TM gap above band 4 of a rectangular photonic crystal of round rods, with plane group p2mg

Light in the plane of an infinite crystal obeys −∇²E = (2πν)² εE, for the field perpendicular to the plane, where ν is 1 over the vacuum wavelength. The cell is spanned by perpendicular vectors of lengths 1 and 1.5. With centres in fractional coordinates, ε = 16 in discs of radius 0.11 centred at (0, 0) and (1/2, 0); ε = 16 in discs of radius 0.09 centred at (1/4, 0.3) and (3/4, 0.7); and ε = 1 elsewhere. Bound max ν₄(k) and min ν₅(k) over the Brillouin zone.

Bounds, including that on |k|, are rounded outwards (lower ones down, upper ones up). So are the percentages that bound gap/midgap, which come from the printed bounds on ν.

Wave vectors are listed in the reciprocal basis, so exp(2πi G·r) is periodic for integers G = (h, j), and |G|² = h² + (4/9)j². The discs fill f = 2×π×0.11²/1.5 ≈ 0.05068 and 2×π×0.09²/1.5 ≈ 0.03393 of the cell. So ε has mean 2.269 and Fourier coefficients 15 × Σ f F S, where F = 2J₁(x)/x at x = 2π|G| × radius, and S is the mean of exp(−2πi G·r) over the centres. These are the first few, with each entry calculated from unrounded values:

G | G² | x | F | S | coefficient
(0, 1) | 4/9 | 0.46, 0.38 | 0.974, 0.982 | 1, −0.309 | 0.586
(1, 0) | 1 | 0.69, 0.57 | 0.941, 0.961 | 0, 0 | 0
(1, 1) | 13/9 | 0.83, 0.68 | 0.916, 0.943 | 0, −0.951 | −0.457
(0, 2) | 16/9 | 0.92, 0.75 | 0.898, 0.931 | 1, −0.809 | 0.299
(1, 2) | 25/9 | 1.15, 0.94 | 0.843, 0.893 | 0, 0.588 | 0.267
(2, 0) | 4 | 1.38, 1.13 | 0.779, 0.848 | 1, −1 | 0.161
(0, 3) | 4 | 1.38, 1.13 | 0.779, 0.848 | 1, 0.809 | 0.942

Write [g] for a function's matrix in the kept plane waves. Ritz's method, with [ε], gives upper bounds. By Cauchy–Schwarz, multiplication by a positive g is at least the operator that is [1/g]⁻¹ on those waves and 0 on the rest. Apply that to g = c − ε, with a constant c > 16. The omitted waves then decouple and see ε = c. So replacing [ε] by c − [1/g]⁻¹ gives lower bounds, so long as each omitted wave has |k + G|² ≥ cν².

Symmetry and time reversal leave 1/4 of the zone, a quadrilateral with corners Γ = (0, 0), Y = (0, 1/2), X = (1/2, 0) and S = (1/2, 1/2). There |k| ≤ 0.601, so c = (least omitted |G| − 0.601)²/0.75², rounded down, serves up to ν = 0.75. Where a coarse search puts the edges:

waves | next G² | c | ν₄ at Y | ν₅ at (1/4, 1/2) | time
15 | 4 | 3.47 | ≤ 0.508, no lower bound | ≤ 0.758, no lower bound | 4 ms
47 | 97/9 | 12.7 | ≤ 0.466, no lower bound | ≤ 0.703, no lower bound | 6 ms
133 | 256/9 | 39.8 | [0.440, 0.453] | [0.669, 0.682] | 38 ms
349 | 676/9 | 115 | [0.4493, 0.4521] | [0.6768, 0.6787] | 0.3 s

With 349 waves, the symmetry points and corners have:

k | vacuum ν² | ν₄ | ν₅
Γ | 0, 4/9 (×2), 1 (×2) | [0.428, 0.430] | [0.703, 0.705]
Y | 1/9 (×2), 1 (×2), 10/9 (×4) | [0.449, 0.453] | [0.678, 0.681]
X | 1/4 (×2), 25/36 (×4) | [0.423, 0.427] | [0.679, 0.681]
S | 13/36 (×4), 5/4 (×4) | [0.400, 0.403] | [0.689, 0.691]

The quadratic form is convex in k. So on a triangle, the top Ritz value in the centre's four lowest states is greatest at a corner, and bounds ν₄ from above. Five triangles give ν₄ ≤ 0.4724:

corners | its ν there
Γ, Y, (1/4, 1/4) | 0.4387, 0.4724, 0.4469
Γ, X, (1/4, 1/4) | 0.4629, 0.4625, 0.4474
(1/4, 1/4), Y, (1/4, 1/2) | 0.4460, 0.4623, 0.4504
(1/4, 1/4), (1/4, 1/2), S | 0.4536, 0.4503, 0.4233
(1/4, 1/4), X, S | 0.4553, 0.4578, 0.4235

For ν₅, take the lower-bound form, replace it by its tangent in k at the centre, and add a large penalty, of rank four, on its own four lowest states there. The least eigenvalue is then at most ν₅², and concave in k, so it's least at a corner. Five triangles give ν₅ ≥ 0.6249:

corners | its ν there
Γ, Y, (1/4, 1/4) | 0.6810, 0.6589, 0.6653
Γ, (1/4, 0), (1/4, 1/4) | 0.6878, 0.6837, 0.6694
(1/4, 0), X, (1/4, 1/4) | 0.6820, 0.6461, 0.6657
(1/4, 1/4), Y, S | 0.6738, 0.6395, 0.6249
(1/4, 1/4), X, S | 0.6599, 0.6434, 0.6581

Now bisect the worst cell repeatedly, each half keeping its parent's bound if that is better.

triangles | max ν₄ ≤ | min ν₅ ≥ | gap/midgap ≥ | time
2 + 2 | 0.4842 | 0.5676 | 15.8% | 0.2 s
5 + 5 | 0.4724 | 0.6249 | 27.7% | 0.5 s
20 + 20 | 0.4528 | 0.6694 | 38.6% | 2.2 s
80 + 80 | 0.4521 | 0.6761 | 39.7% | 8.9 s
80 + 240 | 0.4521 | 0.6767 | 39.7% | 24 s

So 0.4521 < ν < 0.6767 has no TM mode. Conversely ν₄ ≥ 0.4493 at Y and ν₅ ≤ 0.6787 at (1/4, 1/2), which encloses both edges and limits the ratio to 40.7%. Before rounding, the cutoff's uncertainty in those two levels makes up 97% of the enclosures' combined width. Those two Ritz states hold 90% and 43% of their electric energy where ε = 16.

TE modes fill this gap: band 2 runs from below 0.32 at Y to above 0.579 at Γ and band 3 runs from below 0.572 at S to above 0.749 at Y.

With 147 waves and other sizes:

radius | max ν₄ | min ν₅
0.095, 0.075 | [0.480, 0.504] | [0.689, 0.705]
0.105, 0.085 | [0.448, 0.468] | [0.673, 0.691]
0.115, 0.095 | [0.421, 0.439] | [0.652, 0.671]
0.125, 0.105 | [0.398, 0.414] | [0.621, 0.644]

Raising ε anywhere lowers every frequency, so 0.504 < ν < 0.621 stays free of TM modes even if each radius errs independently by up to 0.015.